23 + 6 unequal charges on the sphere S² with the inverse-cube repulsion 1/r³

29 classical particles lie on the unit sphere in ℝ³: 23 of kind A with charge q = 1 and 6 of kind B with charge q = 6. A pair at chord distance r has the energy qq′ times 1/r³. Enclose the lowest total energy E₀.

Bounds are rounded outwards (lower ones down, upper ones up). Unless stated otherwise, gaps come from the printed bounds, and shares of the gap are rounded so that they add up.

With t = x·y = 1 − r²/2, two unit charges have f(t) = 1/(2 − 2t)^(3/2). The zonal polynomials of S² are P₁ = t, P₂ = (3t² − 1)/2, P₃ = (5t³ − 3t)/2, P₄ = (35t⁴ − 30t² + 3)/8, … By the addition theorem, Σ_ij z_i z_j P_k(t_ij) ≥ 0 for any weights z.

First take z = q. Then any h = Σ c_k P_k ≤ f with c₁, c₂, … ≥ 0 gives E₀ ≥ [3481c₀ − 239h(1)]/2, as Σq = 59 and Σq² = 239. That is the Delsarte–Yudin problem for M = 3481/239 ≈ 14.565 equal particles. If their low multipoles vanished, a particle's partners would have Σ t^j = M⟨t^j⟩ − 1, with the uniform average ⟨t^j⟩, that is −1, 3.855, −1, 1.913, −1, 1.0807, … The best h of degree m touches f at the nodes t of their Gauss or Radau rule, with weights w, and proves 119.5 Σ w f. The table uses the unrounded t and w.
m | t (w) | f(t) | lower bound
1 | −0.074 (13.56) | 0.3178 | 515
2 | −1 (3.33), 0.227 (10.24) | 0.1250, 0.5204 | 686
3 | −0.623 (6.51), 0.434 (7.05) | 0.1710, 0.8297 | 832
4 | −1 (1.37), −0.391 (6.49), 0.511 (5.7) | 0.1250, 0.2154, 1.034 | 892
5 | −0.843 (2.89), −0.236 (5.58), 0.541 (5.1) | 0.1413, 0.2571, 1.136 | 911

A single h touches f at the same t for all pairs, whatever their charges. Instead give pairs of the kinds a and b their own h_ab = c_ab + Σ G_k[a, b] P_k ≤ f. If the matrices G_k are positive semidefinite, each multipole term T_k = ½ Σ_ij q_i q_j G_k[a_i, a_j] P_k(t_ij) is nonnegative, and E is a constant plus Σ_pairs qq′(f − h_ab) + Σ T_k. A certificate of degree 4, checked in interval arithmetic, is
h_AA = 0.904 + 2.05 P₁ + 2.09 P₂ + 1.69 P₃ + 0.87 P₄
h_AB = 0.833 + 1.5 P₁ + 1.29 P₂ + 0.79 P₃ + 0.29 P₄
h_BB = 0.703 + 1.1 P₁ + 0.8 P₂ + 0.38 P₃ + 0.1 P₄
The G_k pass an exact positivity test, with determinants 0.0050, 0.0079, 0.018, 0.0029. The constant is qq′c_ab for each pair, less ½q² Σ_k G_k[a, a] for each particle:
E₀ ≥ 253 × 0.904 + 828 × 0.833 + 540 × 0.703 − 11.5 × 6.7 − 108 × 2.38 = 963.966.

Semidefinite programs give the best certificates. The middle columns are the dual optimum's nearest shell with at least 0.05 partners, as t (partners), and are uncertified.
degree | A around A | A around B | B around B | lower bound | seconds
1 | 0.029 (22) | −0.056 (23) | −0.147 (5) | 518 | 0.08
2 | 0.365 (15.39) | 0.251 (18.38) | 0.117 (3.58) | 698 | 0.1
4 | 0.701 (8.98) | 0.549 (9.06) | 0.336 (2.56) | 966 | 0.2
6 | 0.804 (4.91) | 0.623 (8.33) | 0.304 (2.07) | 1074.2 | 0.3
9 | 0.829 (3.11) | 0.675 (7.89) | 0.013 (3.89) | 1116.69 | 0.4
15 | 0.83 (3.03) | 0.68 (7.65) | 0.003 (3.96) | 1119.30 | 0.8
24 | 0.83 (3.03) | 0.68 (7.63) | 0.001 (3.98) | 1119.33 | 1.8

The best of 800 numerical descents (point group C2v) has its nearest pairs in these ranges (up to four in a row).
pairs | t (partners) | energy of all such pairs
A around A | 0.87 to 0.82 (2.7), 0.75 (0.35), 0.48 to 0.39 (3.48), 0.31 to 0.26 (0.52) | 260.79
A around B | 0.71 to 0.65 (7.67), 0.35 to 0.24 (3.67), 0.05 (0.33), −0.25 to −0.35 (3.67) | 696.41
B around B | 0.04 to −0.04 (4), −0.99 to −1 (1) | 166.48
So 1119.33 ≤ E₀ ≤ 1123.68. Relative to the upper bound, the gap is 19% with a single h of degree 5, and with matrices 54% at degree 1, 38% at 2, 14% at 4, 4.4% at 6, 0.62% at 9, 0.39% at 15 and 0.39% at 24.

From unrounded values, the last gap comes from f − h on AA pairs (29%), f − h on AB pairs (20%), T₉ (13%), T₈ (8%) and other terms, each no larger (30% in all). In the degree-24 certificate, the top eigenvectors of G₁, G₂, …, times the charges, weight a B 3.53, 2.92, 2.28, 1.61, 0.94, 0.28, −0.38, −1.03 times as much as an A, against the charge ratio 6.